The 4dδ level of BBe⁸⁺ at R = 1.5 bohr

An electron in ℝ³ has H = −½Δ − 5/r_A − 4/r_B in atomic units, with A and B fixed 1.5 apart. In ξ = (r_A+r_B)/1.5 and η = (r_B−r_A)/1.5, 4dδ has axial angular momentum m = 2, one node in ξ and no node in η. We enclose the 4dδ eigenvalue E.

Bounds are rounded outwards (lower ones down, upper ones up). Gaps and percentages come from the printed numbers, unless stated otherwise.

At R = 0 the level is the 4d state of charge 9, at −81/32. At large R, 4dδ becomes A's n = 4 parabolic state with n₁ = 1, n₂ = 0, at −25/32.

With E = −(8/9)p², 2r_Ar_B(H−E) splits into
X = −∂(ξ²−1)∂ + 4/(ξ²−1) + p²(ξ²−1) − 13.5ξ on ξ > 1 and Y = −∂(1−η²)∂ + 4/(1−η²) + p²(1−η²) − 1.5η on |η| < 1.
Let α be X's second eigenvalue, and β Y's lowest. Both grow with p, and they cancel at the p of 4dδ. So any p and λ with α ≥ λ ≥ −β prove E ≥ −(8/9)p², and the reverse inequalities prove the reverse.

For a lower bound take p = 1.54 and λ = −7.9, and put ν = 13.5/2p = 675/154 and x = 3.08(ξ−1). Expand in Laguerre functions, f = x e^(−x/2) Σ cₖLₖ⁽²⁾(x), whose squared norms go as the binomials C(k+2,2). X is the diagonal 6.16(k+3/2) − ν(ν−1) − 13.5, plus D†D with D = x d/dx + x/2 − 521/154, minus 6.16/(x+6.16). D†D is a sum of squares that link neighbouring k. The last term is −1 plus more squares, since f²x/(x+6.16) is the minimum of (f−d)² + xd²/6.16 over a second series d with coefficients dₖ. Dropping the squares that reach k ≥ 3 can only lower X + 7.9. It leaves a diagonal tail ≥ 6.29 and this form, exact in the proof and rounded here:
−12.19c₀² − 18.09c₁² + 0.7884c₂² + (2.383c₀ + 3c₁)² + 3(1.383c₁ + 4c₂)² + (c₀ − d₀)² + 3(c₁ − d₁)² + 6(c₂ − d₂)² + 0.4870(d₀ − d₁)² + 1.948(d₁ − d₂)².
Gaussian elimination, here and below on the exact form, gives the pivots 1.49 (d₀), −6.18 (c₀), 5.29 (d₁), 5.76 (c₁), 6.96 (d₂), 6.16 (c₂). Each negative one counts an eigenvalue under λ, and with one negative pivot, α ≥ −7.9.

On series Σ (2l+1)uₗPₗ⁽²⁾(η) of associated Legendre functions, Y − 7.9 has the form Σ C(l+2,4)[(2l+1)(l²+l−9.4)uₗ² + 1.5(l+3)(uₗ−uₗ₊₁)² + 2.3716(l+3)(l+4)(uₗ−uₗ₊₂)²/(2l+3)]. Dropping the squares that reach l ≥ 6 leaves a tail ≥ 32.6 and this symmetric 4×4 band matrix:
l | diagonal | to l+1 | to l+2 | pivot
2 | 0.664 | −7.5 | −10.16 | 0.664
3 | 198.8 | −45 | −55.34 | 114
4 | 1644 | −157.5 | – | 1264
5 | 8144 | – | – | 8073
With no negative pivot, β ≥ 7.9 and E ≥ −(8/9)(1.54)² ≥ −2.109.

For an upper bound keep every square, but set the coefficients with k ≥ 3 or l ≥ 6 to zero, which can only raise α and β. At p = 1.53, λ = −7.95 and ν = 75/17, X + 7.95 gives
−12.42c₀² − 18.91c₁² − 1.091c₂² + (2.412c₀ + 3c₁)² + 3(1.412c₁ + 4c₂)² + 6(0.4118c₂)² + (c₀ − d₀)² + 3(c₁ − d₁)² + 6(c₂ − d₂)² + 0.4902(d₀ − d₁)² + 1.961(d₁ − d₂)² + 4.902d₂²,
with pivots 1.49 (d₀), −6.28 (c₀), 5.31 (d₁), 5.26 (c₁), 11.8 (d₂), −0.942 (c₂), so α < −7.95. Y − 7.95 gives Σ C(l+2,4)[(2l+1)(l²+l−9.45)uₗ² + 1.5(l+3)(uₗ−uₗ₊₁)² + 2.3409(l+3)(l+4)(uₗ−uₗ₊₂)²/(2l+3)], which is about −0.95 at (u₂, u₃, u₄, u₅) = (24, 1, 0, 0). So β < 7.95 and E < −2.080.

Keeping N Laguerre and L Legendre terms, and tuning p, gives these bounds on E. The spreads are the distances between the two bounds on α, and on β, at the true p.
N | L | α spread | β spread | lower | upper | gap/(−E) | time
0 | 0 | – | – | −3.22 | none | – | 6 ms
3 | 2 | 0.03 | 2 | −2.34 | −2.08 | 12% | 10 ms
3 | 4 | 0.03 | 0.002 | −2.0875 | −2.0845 | 0.14% | 7 ms
4 | 4 | 0.0003 | 0.002 | −2.08619 | −2.08597 | 0.011% | 8 ms
5 | 6 | 1×10⁻⁵ | 3×10⁻⁷ | −2.0859922 | −2.0859908 | 6.7×10⁻⁵% | 7 ms
6 | 6 | 9×10⁻⁷ | 3×10⁻⁷ | −2.08599157 | −2.08599143 | 6.7×10⁻⁶% | 7 ms
The first row, with no squares, solves 10p + 6.75/p − 45.5625/p² = 10. With long cuts but one whole group of squares omitted, the bound is −2.63 without D†D (26% too low), −2.34 without p²(1−η²) (12% too low), −2.25 without 1.5(1−η) (7.9% too low) and −2.126 without the differences of the dₖ (1.9% too low).

Uncertified, the eigenfunctions of X and Y for 4dδ have ⟨ξ⟩ = 2.636, ⟨ξ²⟩ = 8.760, ⟨η⟩ = 0.082 and ⟨η²⟩ = 0.156. So ⟨1/r_A⟩ = (4/3)(2.636 + 0.082)/(8.760 − 0.156) = 0.421, ⟨1/r_B⟩ = (4/3)(2.636 − 0.082)/(8.760 − 0.156) = 0.396. Their unrounded values give ⟨−½Δ⟩ = 1.60 and, by the virial theorem, dE/dR = 0.32.

Going through the united atom's n = 4 shell, cuts that reach a gap of 0.01% before rounding give:
level | ξ, η nodes | p | N | L | E
4sσ | 3, 0 | 1.4 | 6 | 5 | [−1.6918, −1.6916]
4pσ | 2, 1 | 1.6 | 4 | 6 | [−2.3698, −2.3695]
4pπ | 2, 0 | 1.5 | 4 | 5 | [−1.8939, −1.8936]
4dσ | 1, 2 | 1.9 | 4 | 7 | [−3.1289, −3.1288]
4dπ | 1, 1 | 1.7 | 4 | 6 | [−2.4738, −2.4737]
4dδ | 1, 0 | 1.5 | 4 | 4 | [−2.0862, −2.0859]
4fσ | 0, 3 | 1.9 | 4 | 8 | [−3.1049, −3.1048]
4fπ | 0, 2 | 1.8 | 3 | 7 | [−2.7667, −2.7664]
4fδ | 0, 1 | 1.7 | 3 | 6 | [−2.4758, −2.4757]
4fφ | 0, 0 | 1.6 | 3 | 4 | [−2.2373, −2.2371]
This proves 4dσ < 4fσ < 4fπ < 4fδ < 4dπ < 4pσ < 4fφ < 4dδ < 4pπ < 4sσ.